Josephson array at offset charge 1/2 on the lattice of corner-sharing octahedra: moment bootstrap

On the infinite lattice of corner-sharing octahedra (the anion sites of a cubic perovskite), each site has a phase θ and an integer charge n = −i∂/∂θ. A site has 8 neighbours. With ν = n − 1/2 and θ_ij = θ_i − θ_j,
H = ½ Σ ν_i² + 0.1 Σ_⟨ij⟩ ν_i ν_j − 0.05 Σ_⟨ij⟩ cos θ_ij.
Bound the ground-state energy per site, e.

Bounds and proved ranges are rounded outwards (lower ends down, upper ends up). Gaps come from the rounded bounds.

A first lower bound is an uncertainty relation. Let C + iS = 0.05 Σ_j exp i(θ − θ_j) around a site, so that C² + S² ≤ 0.16. For A = ν − i(9/4)S, A†A ≥ 0 reads ν² ≥ (9/4)C − (81/16)S². Using 2ν_i ν_j ≥ −ν_i² − ν_j², a site's energy is at least 0.1ν² − ½C ≥ 0.50625C² − 0.275C − 0.081, so e ≥ −0.119. Using instead ν² ≥ 1/4 and C ≤ 0.4 gives −0.175.

Trial states give the upper bounds 0.065 from a mean-field product with ⟨n⟩ = 0.50 and |⟨exp iθ⟩| = 0.60; 0.060 from a product of clusters of 4 sites.

The bootstrap works with the moments of a large periodic lattice's ground state, which stays a ground state when averaged over the space group, complex conjugation, the global phase and (θ, ν) → (−θ, −ν). Let 1 be a neighbour of site 0, and average over the choices. Products are Weyl-ordered. Then
e = ½⟨ν²⟩ + 0.4⟨ν₀ν₁⟩ − 0.2⟨cos(θ₀ − θ₁)⟩.
Minimizing this under constraints that the ground state obeys gives a lower bound. For any operators O, the matrix ⟨O†O′⟩ is positive (positivity), and ⟨[H, O]⟩ = 0 (stationarity). As no O can lower the energy, the matrix G(O, O′) = ½⟨O†[H, O′] + O′†[H, O]⟩ is positive too (stability). For example,
G(ν, ν) = 0.2⟨cos(θ₀ − θ₁)⟩
G(exp(iθ), exp(iθ)) = 1/2

The first rung is positivity for the operators 1, ν₀, and ν_j and exp ±iθ_0j for the 8 neighbours j of site 0. Later rungs add stationarity and stability, which grow with the moments in use, and these groups of operators (not counting any that the first rung has):
phases (9 operators): exp iθ within one step
doubles (16 operators): exp 2iθ_ij on bonds at site 0
kicks (50 operators): exp iθ_i times 1, ν_i, ν_j or exp iθ_ij on the same bonds
currents (32 operators): ν_i exp ±iθ_ij there
integers: ⟨O†N(N − 1)O′⟩ is positive for phase factors O, as N = n₀ or n₀ + n_j is a whole number
Each dual certificate is checked in interval arithmetic. Its residual is controlled by a priori bounds from ⟨ν²⟩ ≤ 4.3, which holds because e is at most the energy of n = 0.

Each row keeps the earlier constraints. Where there was a choice, the first column shows the gap that each candidate would leave, and the best was taken. Gaps to 0.060 are relative to the best trial state's gain over the state n = 0, which is 0.225 − 0.060 = 0.165.
gap if added | added | moments | largest matrix | e ≥ | gap | seconds (other candidates excluded)
– | first rung | 17 | 26 | −0.037 | 59% | 0.02
phases 59%, doubles 53%, kicks 45%, currents 45%, integers 39%, stationarity 59%, stability 59% | integers | 118 | 26 | −0.005 | 39% | 0.04
phases 39%, doubles 33%, kicks 27%, currents 28%, stationarity 39%, stability 39% | kicks | 140 | 50 | 0.015 | 27% | 0.08
phases 27%, doubles 27%, currents 26%, stationarity 27%, stability 27% | currents | 145 | 58 | 0.017 | 26% | 0.1
phases 26%, doubles 25%, stationarity 26%, stability 26% | doubles | 151 | 74 | 0.019 | 25% | 0.2
phases 25%, stationarity 25%, stability 25% | phases | 151 | 74 | 0.019 | 25% | 0.1
stationarity 25%, stability 25% | stationarity | 151 | 74 | 0.019 | 25% | 0.1
– | stability | 839 | 74 | 0.019 | 25% | 3
The last rung has 36 stationarity equations. Its gap is 44% without integers, 27% without currents, 26% without doubles and still 25% without any one of stationarity, kicks, phases or stability.

Some optimal moments of the first and last rungs follow. They are uncertified, and quantities at an optimum use their unrounded values. Extremizing a moment on the last rung, with the energy held below the best trial state's, proves a range for it. A dash marks a first-rung moment that isn't in e.
moment | first rung | last rung | proved range
⟨ν²⟩ | 0.07 | 0.26 | 0.24 to 0.43
⟨cos(θ₀ − θ₁)⟩ | 0.35 | 0.40 | 0.08 to 0.52
⟨ν₀ν₁⟩ | −0.01 | −0.08 | −0.16 to 0.02
⟨cos(2θ₀ − 2θ₁)⟩ | – | 0.02 | −0.17 to 0.22
In all, 0.019 ≤ e ≤ 0.060.

With integers, kicks, currents, doubles and phases added, at other Josephson couplings:
factor | e ≥ | trial state's e | ⟨ν²⟩
1/4 | 0.069 | 0.091 | 0.249 to 0.321
1/2 | 0.055 | 0.087 | 0.24 to 0.36
2 | −0.072 | −0.024 | 0.24 to 0.58
4 | −0.302 | −0.243 | 0.27 to 0.85